Certified correlations of the spin-(½, 1, ½) Heisenberg trimerized chain

Each cell n ∈ ℤ has spins aₙ, bₙ and cₙ of lengths ½, 1 and ½ (ħ = 1), and

H = Σₙ [−aₙ·bₙ − bₙ·cₙ + 0.5 cₙ·aₙ₊₁].

Bound the mean of O = aₙ·aₙ₊₁, averaged over n, in every ground state, and then other correlations.

Bounds, including those on probabilities, are rounded outwards (lower ones down, upper ones up). Widths and probabilities come from the printed bounds.

The spectrum of O runs from −0.75 to 0.25. A matrix-product state of bond dimension χ = 48 has energy at most U = −1.1846 per cell. A ground state of H is a trial state for H + tΣₙO, so if that operator's energy is at least L(t), then t⟨O⟩ ≥ L(t) − U.

For t = 0.25, that operator is the sum of the translates of

K = −0.52 a₂·b₂ − 0.48 a₃·b₃ − 0.7 b₁·c₁ − 0.3 b₂·c₂ + 0.32 c₁·a₂ + 0.18 c₂·a₃ + 0.25 a₂·a₃.

The lowest sectors of K begin at −1.225 for total spin 0, −1.2745 for 1 and −1.228 for 2. So ⟨O⟩ ≥ (−1.275 + 1.1846)/0.25 ≥ −0.362.

For t = −0.5, take

K = −a₂·b₂ − b₂·c₂ + 0.18 c₁·a₂ + 0.32 c₂·a₃ − 0.5 a₂·a₃.

The sectors of K begin at −0.072 for total spin 0, −1.1155 for 1, −1.113 for 2 and −1 for 3. So ⟨O⟩ ≤ (−1.116 + 1.1846)/(−0.5) ≤ −0.137.

Averaged over translations, any state's density matrix on the consecutive sites a₁, b₁, c₁, a₂, b₂, c₂, a₃, b₃, c₃ (written a₁…c₃) has equal marginals on its first and last six spins. Minimizing the energy over all such matrices, at round values of t picked with hindsight from the optimization below, gives:

t | L(t) | ⟨O⟩
−0.5 | −1.088 | ≤ −0.193
−0.2 | −1.1426 | ≤ −0.210
−0.1 | −1.1657 | ≤ −0.189
0.1 | −1.2175 | ≥ −0.329
0.2 | −1.2458 | ≥ −0.306
0.5 | −1.339 | ≥ −0.309

With t optimized for each side, and shown rounded, the interval closes as follows. Each row rests on separate certificates, which are not printed. Widths are fractions of the operator's spectral range.

best cluster tried of each length, by L(0) | L(0) | best t (lower, upper) | ⟨O⟩ | width | time
c₁…a₃ | −1.214 | 0.44, −0.366 | −0.428 to −0.148 | 28% | 0.09 s
a₁…c₂ | −1.214 | 0.44, −0.414 | −0.428 to −0.151 | 28% | 0.2 s
b₁…b₃ | −1.197 | 0.245, −0.25 | −0.354 to −0.184 | 17% | 0.4 s
a₁…b₃ | −1.1931 | 0.357, −0.28 | −0.314 to −0.206 | 11% | 0.6 s
a₁…c₃ | −1.1907 | 0.2957, −0.24 | −0.303 to −0.211 | 9.2% | 2 s

Without any U, a₁…c₃ allows −0.501 to 0.25; with U = −1.12499 (χ = 1), −0.385 to −0.078; with U = −1.166 (χ = 2), −0.343 to −0.158; with U = −1.1792 (χ = 4), −0.319 to −0.192; with U = −1.18349 (χ = 8), −0.307 to −0.206.

The same method bounds other means. The last two columns, from the density matrix that gives L(0) and from the trial state, are uncertified.

operator | spectral range | proved on a₁…c₃ | width | at L(0) | trial state
aₙ·bₙ | 1.5 | 0.464 to 0.497 | 2.2% | 0.485 | 0.484
cₙ·aₙ₊₁ | 1 | −0.491 to −0.389 | 10% | −0.442 | −0.433
aₙ·cₙ | 1 | 0.200 to 0.243 | 4.3% | 0.226 | 0.225
bₙ·aₙ₊₁ | 1.5 | −0.691 to −0.565 | 8.4% | −0.630 | −0.609
aₙ·aₙ₊₁ | 1 | −0.303 to −0.211 | 9.2% | −0.259 | −0.248
bₙ·bₙ₊₁ | 3 | −1.315 to −1.189 | 4.2% | −1.276 | −1.203
aₙ·bₙ₊₁ | 1.5 | −0.626 to −0.461 | 11% | −0.551 | −0.510
cₙ·aₙ₊₂ | 1 | 0.175 to 0.244 | 6.9% | 0.227 | 0.205
aₙ·cₙ₊₁ | 1 | −0.303 to −0.183 | 12% | −0.246 | −0.220

These averages over n have consequences. The spins aₙ and bₙ add up to ½ with mean probability 0.2 to 2.4%. The spins cₙ and aₙ₊₁ are entangled for at least some n, as −0.389 < −0.25, the limit for separable states, and form a singlet with mean probability 63.9 to 74.1%. The spins bₙ and aₙ₊₁ are entangled for at least some n, as −0.565 < −0.5. The spins bₙ and bₙ₊₁ are entangled for at least some n, as −1.189 < −1.